Ising triangular-lattice fragment of five spins with a staggered mode

With Pauli matrices X, Y, Z, and no cut-off on the quanta, whose energy is the unit,
H = h + a†a + gV(a + a†), g = 0.3,
h = 0.5(X₁ + X₂ + X₃ + X₄ + X₅) + 0.5(Z₁Z₂ + Z₂Z₃ + Z₂Z₄ + Z₂Z₅ + Z₃Z₄ + Z₄Z₅),
V = Z₁ − Z₂ + Z₃ + Z₄ + Z₅.
Enclose the lowest energy E.

Bounds are rounded outwards (lower ones down, upper ones up). Gaps come from the printed numbers.

h has the lowest level −3.0591. With |A|² = A†A, dropping |a + gV|² leaves h − 0.09V² ≥ −4.093, where
V² = 5 − 2(Z₁Z₂ − Z₁Z₃ − Z₁Z₄ − Z₁Z₅ + Z₂Z₃ + Z₂Z₄ + Z₂Z₅ − Z₃Z₄ − Z₃Z₅ − Z₄Z₅).
The bound ignores the commutators
C = [h, V] = −i(Y₁ − Y₂ + Y₃ + Y₄ + Y₅),
D = [V, C] = −2(X₁ + X₂ + X₃ + X₄ + X₅),
C†C = 5 − 2(Y₁Y₂ − Y₁Y₃ − Y₁Y₄ − Y₁Y₅ + Y₂Y₃ + Y₂Y₄ + Y₂Y₅ − Y₃Y₄ − Y₃Y₅ − Y₄Y₅).

Eigenstates have ⟨[H, Va]⟩ = ⟨(C − V)a − gV²⟩ = 0. Adding cg times this and its adjoint turns the square into |a + g(1 − c)V − gcC|², and leaves h − g²[(1 + c²)V² − c(1 − c)D + c²C†C]. Its lowest level, a lower bound on E for any c, is at least −4.079 at c = 0.03, −4.072 at 0.05, −4.062 at 0.1, −4.065 at 0.15 and −4.080 at 0.2 (near the best of eleven values tried, 10 ms in all). For c = 0.1 the operator is
h − 0.0909V² + 0.0081D − 0.0009C†C = −0.459 + 0.4838(X₁ + X₂ + X₃ + X₄ + X₅) + 0.0018(Y₁Y₂ − Y₁Y₃ − Y₁Y₄ − Y₁Y₅ + Y₂Y₃ + Y₂Y₄ + Y₂Y₅ − Y₃Y₄ − Y₃Y₅ − Y₄Y₅) + 0.6818(Z₁Z₂ + Z₂Z₃ + Z₂Z₄ + Z₂Z₅) − 0.1818(Z₁Z₃ + Z₁Z₄ + Z₁Z₅ + Z₃Z₅) + 0.3182(Z₃Z₄ + Z₄Z₅).

The adiabatic bound works with the coordinate q = (a + a†)/2 instead. The zero-point energy of an oscillator of frequency κ gives a†a ≥ (1 − κ²)q² − (1 − κ)/2, and what is left can be minimized at each q. The lowest level of h + 0.6qV is concave in q, so it lies above its chords, and its slope is at most 3 in size. At q = 0, ±0.25, …, ±1.75 it is at least −3.06, −3.333, −3.781, −4.293, −4.857, −5.466, −6.109, −6.778. With κ = 0.15 the worst piece is −2.251 − 2.572q + 0.9775q² − 0.425, at q ≈ 1.316, so E ≥ −4.368. A finer and wider grid gives −4.365 at κ = 0.15, and a coherent state at q = 1.25 gives E ≤ −3.902.

Ritz gives −3.480 with 1 quantum, −3.704 with 2, −3.904 with 4 and −3.95998 with 8. From below, E ≥ x if every 32×32 pivot Fₙ = h + n − x − (n + 1)g²VFₙ₊₁⁻¹V is positive, where a completed square shows Fₙ ≥ n/2 for large n. With that and Ritz at 22 quanta, E is in [−3.9605417, −3.9605416] (80 ms). Relative to the shift from h's level (≈ 0.901) the gaps are 15% (square), 11% (commutator) and 45% (adiabatic).

uncertified means | h | V² | D | C†C
lowest level at c = 0 | −2.62 | 16.41 | 6.11 | 2.80
at c = 0.1 | −2.58 | 16.83 | 5.92 | 2.91
Ritz state, with ⟨a†a⟩ ≈ 1.5 | −2.40 | 17.78 | 5.09 | 4.91

As g varies, with the lower bounds on the left:
g | square | commutator (c) | adiabatic (κ) | E | coherent state
0.075 | −3.104 | −3.099 (0.2) | −3.158 (0.85) | [−3.090, −3.089] | −3.059
0.15 | −3.248 | −3.232 (0.2) | −3.389 (0.6) | [−3.196, −3.195] | −3.094
0.225 | −3.540 | −3.510 (0.15) | −3.748 (0.35) | [−3.433, −3.432] | −3.340
0.3 | −4.093 | −4.062 (0.1) | −4.365 (0.15) | [−3.961, −3.960] | −3.902
0.45 | −6.426 | −6.412 (0.05) | −6.835 (0.05) | [−6.361, −6.360] | −6.347
0.6 | −10.203 | −10.196 (0.03) | −10.660 (0.05) | [−10.167, −10.166] | −10.161